Lehmann's bounds on two ¹Ag levels of He₂H₂⁴⁺ (60° rhombus, R = 2.5 bohr)

Two electrons move in the continuum around fixed nuclei: H(1), He(1), H(2) and He(2) go round a rhombus of side R, whose angle at H(1) is 60°, where R = 2.5. In atomic units Ĥ = h₁ + h₂ + 1/r₁₂, with h = −∇²/2 − 1/r_H(1) − 2/r_He(1) − 1/r_H(2) − 2/r_He(2). Energies omit the nuclear repulsion, 4·2/2.5 + 4/2.5 + 1/4.33 ≈ 5.031. The point group is D2h, with H(1) at (2.17, 0, 0), He(1) at (0, 1.25, 0), H(2) at (−2.17, 0, 0) and He(2) at (0, −1.25, 0). In the sector ¹Ag (totally symmetric), the levels are E₀ ≤ E₁ ≤ …, with each multiplet counted once. Enclose the lowest few together.

Energy bounds are rounded outwards (lower ones and ρ down, upper ones up), and certified gaps are rounded up. The height above E₀ and its percentage come from the printed bounds.

The states of h below −0.88 are counted by the eigenvalues above 1 of its Birman–Schwinger kernel. Expanding that in 2024 Sturmians, with a bound on the rest, shows that eigenvalue number 28 is at most 0.98, so there are only 27: 7×ag + 5×b₂u + 4×b₃u + 4×b₁u + 2×b₁g + 2×b₃g + 2×b₂g + au. Gaussian orbitals |i⟩ approximate those, and b₃u + 2×b₂u + 2×ag + b₁g + b₂g + b₃g more allow for correlation. Bounds on their residuals prove h ≥ Σ eᵢ|i⟩⟨i| − 0.88(1 − P), where P projects on all 35. These are the main ones used below, with their radius about the centre of charge, their mean inverse distance from each kind of centre (which shows where they sit) and their e:

orbital | √⟨r²⟩ | ⟨1/r_H(1)⟩ | ⟨1/r_He(1)⟩ | e
1ag | 1.38 | 0.42 | 1.15 | −3.732
1b₂u | 1.49 | 0.40 | 1.26 | −3.510
2ag | 2.09 | 0.66 | 0.61 | −2.264
3ag | 2.3 | 0.45 | 0.56 | −1.849
2b₂u | 3.0 | 0.33 | 0.48 | −1.553
4ag | 2.7 | 0.39 | 0.44 | −1.547
5ag | 3.6 | 0.31 | 0.40 | −1.175

Without repulsion a configuration has its bare energy, the sum of its e. A state with an electron outside P is only known to lie above −3.732 − 0.88 = −4.612, a ceiling on every bound from these orbitals. Bazley's projection restores part of the repulsion: by Cauchy–Schwarz, 1/r₁₂ is at least the operator that is (Q r₁₂ Q)⁻¹ on a set Q of configurations and 0 elsewhere, so that replacement lowers every level.

Alone in Q, a configuration is lifted by 1/⟨r₁₂⟩, which is less than its true ⟨1/r₁₂⟩, while the others stay at their bare energies. The lowest few are:

sector | configuration | bare | ⟨r₁₂⟩ | bare + 1/⟨r₁₂⟩ | ⟨1/r₁₂⟩
¹Ag | (1ag)² | −3.732 − 3.732 = −7.464 | 1.751 | −6.89 | 0.824
¹Ag | (1b₂u)² | −3.510 − 3.510 = −7.020 | 1.845 | −6.48 | 0.872
¹Ag | 1ag 2ag | −3.732 − 2.264 = −5.996 | 2.316 | −5.56 | 0.586
¹Ag | 1ag 3ag | −3.732 − 1.849 = −5.581 | 2.378 | −5.16 | 0.612
¹Ag | 1ag 4ag | −3.732 − 1.547 = −5.279 | 2.875 | −4.93 | 0.433
¹Ag | 1b₂u 2b₂u | −3.510 − 1.553 = −5.063 | 3.092 | −4.74 | 0.459
¹Ag | 1ag 5ag | −3.732 − 1.175 = −4.907 | 3.629 | −4.63 | 0.370

That projection supplies a ρ ≤ Eₙ. Take the lowest n Ritz functions ψ of K correlated Gaussians, with upper bounds λ and residuals r = (Ĥ − λ)ψ. If their matrix of (Ĥ − x)(Ĥ − ρ) has k negative eigenvalues, then at least k levels lie between x and ρ, so Eₙ₋ₖ > x. That is Lehmann's bound. Even with half its kinetic energy, h is certified to stay above −6.7. So with T the electrons' kinetic energy and any s > 0, Ĥ + c ≥ (T + s)/2 for c = 13.4 + s/2. Dividing the product by Ĥ + c gives a weighted bound, in which (ρ + c)μ takes the place of ‖r‖² when x is near λ, for a certified μ ≥ 2⟨r|(T + s)⁻¹|r⟩. For comparison, "one by one" estimates the gap from applying that to single functions from the top down, each taking as its ρ the better of the result for the level above and Bazley's bound on it.

¹Ag has 9·10/2 (ag⊗ag) + 7·8/2 (b₂u⊗b₂u) + 5·6/2 (b₃u⊗b₃u) + 4·5/2 (b₁u⊗b₁u) + 3·4/2 (b₁g⊗b₁g) + 3·4/2 (b₃g⊗b₃g) + 3·4/2 (b₂g⊗b₂g) + 1·2/2 (au⊗au) = 117 configurations. With Q made from the lowest orbitals:

orbitals | size of Q | E₀ ≥ | E₁ ≥ | E₂ ≥
1 | 1 | −7.020 | −6.893 | −5.996
2 | 2 | −6.914 | −6.257 | −5.996
3 | 3 | −6.913 | −6.256 | −5.996
4 | 5 | −6.913 | −6.242 | −5.581
6 | 9 | −6.901 | −6.233 | −5.521
9 | 13 | −6.901 | −6.220 | −5.518
13 | 23 | −6.899 | −6.213 | −5.516
27 | 73 | −6.896 | −6.200 | −5.502
31 | 101 | −6.889 | −6.185 | −5.488
35 | 117 | −6.889 | −6.161 | −5.483

Take n = 2, ρ = −5.483, s = 5 and c = 15.9. In brackets is each Ritz value's gap to its weighted lower bound, with both rounded outwards:

K | λ₀ | λ₁ | seconds
8 | −6.847 (0.357) | −6.049 (0.915) | 0.6
16 | −6.870 (0.054) | −6.076 (0.252) | 1.4
32 | −6.873 (0.014) | −6.083 (0.044) | 3.3
64 | −6.8740 (0.0016) | −6.0847 (0.0055) | 11
128 | −6.87413 (0.00015) | −6.08492 (0.00062) | 34
256 | −6.874138 (0.000025) | −6.08493 (0.00012) | 140

At K = 256, the certified gaps compare with the estimates from the matrix's diagonal alone:

level | ‖r‖²/(ρ − λ) | unweighted gap | μ(ρ + c)/(ρ − λ) | weighted gap | one by one
E₀ | 0.114/1.391138 ≈ 0.082 | 0.084 | 3.11×10⁻⁶·10.417/1.391138 ≈ 2.3×10⁻⁵ | 0.000025 | 3.9×10⁻⁵
E₁ | 0.0873/0.60193 ≈ 0.15 | 0.15 | 5.89×10⁻⁶·10.417/0.60193 ≈ 0.00010 | 0.00012 | 0.00010

level | leading configurations (uncertified) | best enclosure | height above E₀
E₀ | (1ag)² 76%, (1b₂u)² 22% | [−6.874163, −6.874138] | —
E₁ | (1b₂u)² 68%, (1ag)² 20% | [−6.08505, −6.08493] | [0.789088, 0.789233] (±0.0092%)